The anatomy of a DQG certificate for quartet TcC, (9e, 9o)

The bond length is set to 1.66 Å. H is the Coulomb Hamiltonian of 9 electrons in the 9 natural orbitals of a ⁴A₂ CASSCF/def2-SVP (core potential on Tc) solution, with 6 inner orbitals (4 a₁, 1 b₁, 1 b₂) kept full. This finite model is defined by its integrals in double precision, and its lower bounds say nothing about the continuum.

Orbitals (C2v labels; main atomic weights):
1 (a₁): σ; Tc 4d 56%, C 2p 39%
2 (b₁), 3 (b₂): π; Tc 4d 61%, C 2p 39%
4 (a₁): σ on Tc; Tc 5s 79%
5 (a₁), 6 (a₂): Tc 4dδ
7 (b₁), 8 (b₂): π*; C 2p 61%, Tc 4d 38%
9 (a₁): σ*; C 2p 51%, Tc 4d 29%

The determinant Φ with occupations |222111000⟩ and unpaired spins up lies at −117.7347 hartree. E is H's lowest quartet eigenvalue, in millihartree (mEh) from there, and −E will be called the correlation energy. Which spin and symmetry blocks of the D, Q and G conditions carry the lower bound, and which squares hold its slack?

Energy bounds are rounded outwards (lower ones down, upper ones up). The gaps and percentages that follow come from the printed numbers, except the channels' shares in Φ and Ψ, which are rounded to add up to 100%.

⟨H⟩ is linear in the one- and two-electron density matrices (the moments), so its minimum under conditions that every state obeys is a lower bound, here certified in interval arithmetic. The minimizing moments are called the optimum. With annihilators a, occupations n = a†a and their total N, ⟨B†B⟩ ≥ 0 for any linear combination B of monomials aa (D), a†a† (Q) or a†a (G). For aaa (T1) or a†aa (T2), the three-electron terms cancel in ⟨B†B + BB†⟩ ≥ 0. T2′ is ⟨B†B + CC†⟩ ≥ 0, where C is of type a†aa and B adds single annihilators to it. The moments are averaged over the quartet (Φ's and Ψ's below, too), and obey the sum rules ⟨S²⟩ = 15/4 and ⟨X(N − 9)⟩ = 0 for X = 1 or a†a. So the 9 electrons form 21/2 singlet and 51/2 triplet pairs, as do the 9 holes. The singlet operators are P(p,q) = (a_p↑a_q↓ + a_q↑a_p↓)/√2, P(p,p) = a_p↑a_p↓ and C(p,q) = (a†_p↑a_q↑ + a†_p↓a_q↓)/√2, and the triplets are represented by R(p,q) = a_p↑a_q↑ and M(p,q) = a†_p↑a_q↓. Each condition thus splits into a singlet and a triplet channel, which are matrices with a row for each operator.

Full CI (1,472 ⁴A₂ functions) gives a state Ψ with the leading weights |222111000⟩ 0.838, |211111110⟩ 0.020, |202111200⟩ 0.019, |220111020⟩ 0.019, |221111010⟩ 0.017, |212111100⟩ 0.017 and occupations 1.920, 1.888, 1.888, 1.002, 1.001, 1.001, 0.112, 0.112, 0.076. Ψ proves E ≤ −169.91 and is numerically exact, so a lower bound's gap to that is its own slack. DQG gives E ≥ −197.8 in 0.4 s, a gap of 27.89 mEh, or 16% of the correlation energy.

The multipliers found write H − L = Σ w B†B, with L the bound and w ≥ 0 in mEh, up to the sum rules and the spin average. So in Φ the squares add up to −L = 197.8 mEh. These are the largest, with the leading terms of each normalized B (all such details are uncertified).
block | terms of B that annihilate Φ | its other terms | w | ⟨B†B⟩ in Φ | product
G singlet A₁ | 0.52 C(1,9) + 0.45 C(2,7) − 0.45 C(3,8) + … | 0.22 C(7,2) − 0.22 C(8,3) + 0.22 C(5,5) + 0.22 C(6,6) + 0.19 C(9,1) + … | 1155 | 0.13 | 150
G triplet A₁ | 0.53 M(1,9) + 0.46 M(2,7) − 0.46 M(3,8) + … | −0.12 M(5,5) − 0.12 M(6,6) − 0.10 M(7,2) + 0.10 M(8,3) − 0.08 M(9,1) + … | 290 | 0.049 | 14.2
D singlet A₁ | 0.67 P(9,9) + 0.42 P(7,7) + 0.42 P(8,8) + … | 0.13 P(1,1) + 0.12 P(2,2) + 0.12 P(3,3) − 0.08 P(1,4) | 102 | 0.046 | 4.69
That is 85% of the sum.

In Ψ they add up to the gap, and the bound would be exact if every B annihilated Ψ. These are the largest there.
block | terms of B that annihilate Φ | its other terms | w | ⟨B†B⟩ in Ψ | product
G singlet A₁ | 0.52 C(1,9) + 0.45 C(2,7) − 0.45 C(3,8) + … | 0.22 C(7,2) − 0.22 C(8,3) + 0.22 C(5,5) + 0.22 C(6,6) + 0.19 C(9,1) + … | 1155 | 0.0037 | 4.27
G triplet A₁ | 0.50 M(9,9) + 0.42 M(1,1) + 0.34 M(1,9) + … | −0.06 M(5,5) − 0.06 M(6,6) − 0.05 M(7,2) + 0.05 M(8,3) − 0.05 M(9,1) + … | 229 | 0.010 | 2.29
D triplet A₁ | 0.69 R(1,9) + 0.51 R(2,7) − 0.51 R(3,8) + … | 0.01 R(1,4) | 385 | 0.0054 | 2.08
G singlet B₁ | 0.45 C(1,2) − 0.43 C(2,5) − 0.43 C(3,6) + … | −0.14 C(7,5) + 0.14 C(8,6) − 0.14 C(5,2) − 0.14 C(6,3) − 0.06 C(4,2) + … | 84.9 | 0.022 | 1.87
That is 38% of the sum.

Each channel's share of those two sums, over all its squares before rounding, and the bound without it:
channel | rows | in Φ | in Ψ | E ≥ without it | factor on the gap
D singlet | 45 | 3% | 4% | −204.3 | ×1.23
D triplet | 36 | < 1% | 9% | −199.9 | ×1.08
Q singlet | 45 | 3% | 7% | −206.1 | ×1.30
Q triplet | 36 | < 1% | 1% | −197.9 | ×1.00
G singlet | 81 | 85% | 64% | −1494 | ×47.5
G triplet | 81 | 9% | 15% | −213.6 | ×1.57

Without the G singlet, the optimum violates G, for example on orbitals 2, 3 [π], 4 [σ on Tc] and 7, 8 [π*]. Take B₁ = a†₇↑a₂↑, B₂ = n₄↑ and B₃ = a†₃↑a₈↑.
rounded mean of | Ψ | optimum
B₁†B₁ = n₂↑(1−n₇↑) = n₂↑ − n₂↑n₇↑ | 0.934 | 0.685
B₂†B₂ = n₄↑ | 0.501 | 0.500
B₃†B₃ = (1−n₃↑)n₈↑ = n₈↑ − n₃↑n₈↑ | 0.046 | 0.309
B₁†B₂ = n₄↑a†₂↑a₇↑ | 0.019 | 0.242
B₁†B₃ = a†₂↑a₇↑a†₃↑a₈↑ = a†₂↑a†₃↑a₈↑a₇↑ | 0.046 | 0.447
B₂†B₃ = n₄↑a†₃↑a₈↑ | −0.019 | −0.242
For B = B₁ − B₂ − B₃, the last column gives ⟨B†B⟩ = 0.685 + 0.500 + 0.309 − 2×0.242 − 2×0.447 − 2×0.242 = −0.368, against 1.313 in Ψ.

Without the G triplet, the optimum violates G, for example on orbitals 1 [σ] and 9 [σ*]. Take B₁ = a†₁↑a₁↓ and B₂ = a†₉↑a₉↓.
rounded mean of | Ψ | optimum
B₁†B₁ = (1−n₁↑)n₁↓ = n₁↓ − n₁↑n₁↓ | 0.024 | 0.008
B₂†B₂ = (1−n₉↑)n₉↓ = n₉↓ − n₉↑n₉↓ | 0.023 | 0.005
B₁†B₂ = a†₁↓a₁↑a†₉↑a₉↓ = a†₁↓a†₉↑a₉↓a₁↑ | −0.014 | −0.026
In the last column the cross term's size exceeds the Cauchy–Schwarz limit √(0.008×0.005) = 0.006. For B = B₁ + B₂, ⟨B†B⟩ = 0.008 + 0.005 − 2×0.026 = −0.039, against 0.019 in Ψ.

Without the Q singlet, the optimum violates Q, for example on orbitals 1 [σ] and 5 [Tc 4dδ]. Take B₁ = a†₁↑a†₁↓ and B₂ = a†₅↑a†₅↓.
rounded mean of | Ψ | optimum
B₁†B₁ = (1−n₁↑)(1−n₁↓) = 1 − n₁↑ − n₁↓ + n₁↑n₁↓ | 0.016 | 0.017
B₂†B₂ = (1−n₅↑)(1−n₅↓) = 1 − n₅↑ − n₅↓ + n₅↑n₅↓ | 0.000 | −0.021
B₁†B₂ = a₁↓a₁↑a†₅↑a†₅↓ = a†₅↑a†₅↓a₁↓a₁↑ | 0.000 | −0.071
The last column's −0.021 for B₂ is already impossible, and the cross term makes it worse. For B = B₁ + B₂, ⟨B†B⟩ = 0.017 − 0.021 − 2×0.071 = −0.146, against 0.016 in Ψ.

Without the D singlet, the optimum violates D, for example on orbitals 4 [σ on Tc] and 9 [σ*]. Take B₁ = a₉↓a₉↑ and B₂ = a₄↓a₄↑.
rounded mean of | Ψ | optimum
B₁†B₁ = n₉↑n₉↓ | 0.015 | 0.020
B₂†B₂ = n₄↑n₄↓ | 0.003 | 0.006
B₁†B₂ = a†₉↑a†₉↓a₄↓a₄↑ | 0.000 | −0.088
In the last column the cross term's size exceeds the Cauchy–Schwarz limit √(0.020×0.006) = 0.011. For B = B₁ + B₂, ⟨B†B⟩ = 0.020 + 0.006 − 2×0.088 = −0.150, against 0.018 in Ψ.

Without the D triplet, the optimum violates D, for example on orbitals 2, 3 [π] and 7, 8 [π*]. Take B₁ = a₇↑a₂↑ and B₂ = a₈↑a₃↑.
rounded mean of | Ψ | optimum
B₁†B₁ = n₂↑n₇↑ | 0.010 | 0.000
B₂†B₂ = n₃↑n₈↑ | 0.010 | 0.000
B₁†B₂ = a†₂↑a†₇↑a₈↑a₃↑ | 0.002 | 0.006
In the last column B₁ has a mean square of about zero, which by Cauchy–Schwarz leaves no room for such a cross term. For B = B₁ − B₂, ⟨B†B⟩ = 0.000 + 0.000 − 2×0.006 = −0.012, against 0.016 in Ψ.

Dropping a single symmetry block of G gives these lower bounds, and factors on the gap.
symmetry | rows | singlet | triplet
A₁ | 25 | −1487 (×47.2) | −213.3 (×1.56)
A₂ | 16 | −210.8 (×1.47) | −197.8 (×1.00)
B₁ | 20 | −212.9 (×1.54) | −197.9 (×1.00)
B₂ | 20 | −212.9 (×1.54) | −197.9 (×1.00)

Adding three-index channels to DQG, one at a time:
added | rows | E ≥ | gap closed | seconds
T1 doublet | 240 | −184.32 | 48% | 0.6
T1 quartet | 84 | −197.3 | 1.8% | 0.4
T2′ doublet | 738 | −173.42 | 87% | 4.5
T2′ quartet | 324 | −190.9 | 25% | 0.7
all four | 1386 | −173.41 | 87% | 5.9